Onsager's lower bound for Pm²⁵⁺

Pm²⁵⁺ (krypton-like promethium) has 36 electrons and a fixed nucleus, with H = Σᵢ(−½∇ᵢ² − 61/rᵢ) + W (continuum, nonrelativistic, atomic units), where W sums 1/rᵢⱼ over 630 pairs. Bound its lowest energy E by replacing W with a one-electron potential.

Bounds are rounded outwards (lower ones down, upper ones up). Gaps and percentages come from the printed numbers.

The Hartree–Fock determinant [Ar] 3d¹⁰ 4s² 4p⁶ ¹S gives E ≤ −9369. Its repulsion, 2378, is a spherical Hartree energy of 2568 less X = 190 for exchange and self-interaction. Dropping W leaves hydrogenic shells with 2, 8, 18 and 8 electrons, so E ≥ −61²(2/2 + 8/8 + 18/18 + 8/32) ≥ −12094.

Smear each electron into a unit cloud ∝ exp(−|x − xᵢ|²/s²). By Newton's theorem two clouds repel by at most 1/rᵢⱼ, and the 36 clouds minus any screening charge σ have positive Coulomb energy, a square that we drop. If σ is a sum of Gaussians with charges q and radii a,

W ≥ Σᵢu(rᵢ) − D,  u(r) = Σq erf(r/√(a² + s²))/r − 1/(√(2π)s),  D = ΣΣqq′/√(π(a² + a′²)).

The electrons are now independent, so E is at least the sum of the 36 lowest levels of −½∇² − 61/r + u, less D. One Gaussian, with q = 31.1, a = 0.17 and s = 0.057, makes u = 31.1 erf(r/√0.032149)/r − 1/(0.057√(2π)) and D = 31.1²/(0.17√(2π)) ≤ 2269.78. Sturm counts bound the levels from below, per electron: 1s² −1673.40, 2s² −296.66, 2p⁶ −291.33, 3s² −90.31, 3p⁶ −85.08, 3d¹⁰ −72.79, 4s² −46.92, 4p⁶ −44.82, so E ≥ −7469.86 − 2269.78 ≥ −9740.

Mean radii run from 0.025 to 0.57, so let each electron take, at each r, the allowed s that makes u largest. Each row refits the parameters (the first four rows start from the later ones), and its gap is measured from −9369.

Gaussians in σ | total charge | allowed widths | E ≥ | gap | gap/X | seconds
1 | 31.1 | 0.057 | −9740 | 371 | 1.95 | 1
4 | 36 | 0.05 | −9675 | 306 | 1.61 | 0.6
4 | 36 | 0.031, 0.086 | −9593 | 224 | 1.18 | 0.7
4 | 36.11 | 0.028, 0.062, 0.14 | −9572 | 203 | 1.07 | 0.8
1 | 30.5 | all | −9665 | 296 | 1.56 | 0.4
2 | 34 | all | −9559 | 190 | 1.00 | 0.5
3 | 35.6 | all | −9549 | 180 | 0.947 | 2
4 | 35.9 | all | −9548 | 179 | 0.942 | 2

Of the first row's gap, more Gaussians alone remove 18%, free widths alone 20%, and both 52%.

With the single width 0.05, (q, a) = (1.3, 0.053), (5.1, 0.074), (17.4, 0.18), (12.2, 0.45) gives D ≤ 2376.32 and, per electron, the lower bounds 1s² −1652.20, 2s² −290.39, 2p⁶ −281.95, 3s² −88.44, 3p⁶ −83.37, 3d¹⁰ −72.11, 4s² −41.93, 4p⁶ −39.81, so E ≥ −7297.80 − 2376.32 ≥ −9675.

The last row's (q, a) = (1.7, 0.024), (5.9, 0.069), (17, 0.19), (11.3, 0.47) gives D ≤ 2481.59 (the unrounded sum of self-energies near 48.0, 201, 607, 108 and cross terms near 155, 170, 46.1, 560, 158, 428). At a few radii, with one term for each Gaussian and the smeared electron's self-energy last, adding the terms as rounded:

r | best s | u(r) | screened charge 61 − ru
0.01 | 0.016 | 64 + 93 + 101 + 27 − 25 = 260 | 58.4
0.02 | 0.018 | 56 + 91 + 100 + 27 − 22 = 252 | 56.0
0.05 | 0.028 | 32.1 + 77.6 + 97.7 + 27.0 − 14.2 = 220.2 | 50.0
0.1 | 0.043 | 16.9 + 54.2 + 90.5 + 26.6 − 9.3 = 178.9 | 43.1
0.2 | 0.072 | 8.5 + 29.4 + 71.1 + 25.3 − 5.5 = 128.8 | 35.2
0.5 | 0.18 | 3.40 + 11.80 + 33.77 + 18.98 − 2.22 = 65.73 | 28.1
1 | 0.41 | 1.70 + 5.90 + 16.97 + 11.04 − 0.97 = 34.64 | 26.4

Its lowest levels, beside those of the bare nucleus:

subshell | electrons | −61²/2n² | level ≥ | running sum
1s | 2 | −1861 | −1614.43 | −3228.86
2s | 2 | −465 | −283.49 | −3795.84
2p | 6 | −465 | −271.88 | −5427.12
3s | 2 | −207 | −85.48 | −5598.08
3p | 6 | −207 | −80.24 | −6079.52
3d | 10 | −207 | −70.33 | −6782.82
4s | 2 | −116 | −36.98 | −6856.78
4p | 6 | −116 | −34.80 | −7065.58

So E ≥ −7065.58 − 2481.59 ≥ −9548, and the gap of 179 is 1.9% of the upper bound's size and 7.5% of the repulsion. Deleting each Gaussian in turn, without refitting, costs 46, 237, 683 and 113.

Evaluating each step in the determinant splits the gap (uncertified):

source | first row | last row
smearing | 174.1 | 78.3
square: clouds about their mean | 129.5 | 97.6
square: that mean minus σ | 58.1 | 0.3
the rest: orbital relaxation, mesh and rounding | 9.3 | 2.8

The hole energy, u minus the potential of σ, stands in for exchange. Per electron:

orbital | ⟨r⟩ | s there | exchange | hole energy | ratio
1s | 0.025 | 0.020 | −21.2 | −32.3 | 1.5
2s | 0.11 | 0.046 | −8.46 | −14.8 | 1.7
2p | 0.090 | 0.040 | −8.37 | −16.5 | 2.0
3s | 0.27 | 0.093 | −4.06 | −7.29 | 1.8
3p | 0.26 | 0.089 | −3.91 | −7.65 | 2.0
3d | 0.23 | 0.080 | −3.65 | −8.01 | 2.2
4s | 0.57 | 0.21 | −1.70 | −3.44 | 2.0
4p | 0.57 | 0.21 | −1.47 | −3.47 | 2.4

Summed over the determinant's electrons, hole energies overshoot exchange by 22, 61, 73 and 15 in shells n = 1, 2, 3 and 4. The gap is 5.3 times the 4p orbital's binding energy, 33.5, far too coarse for ionization energies.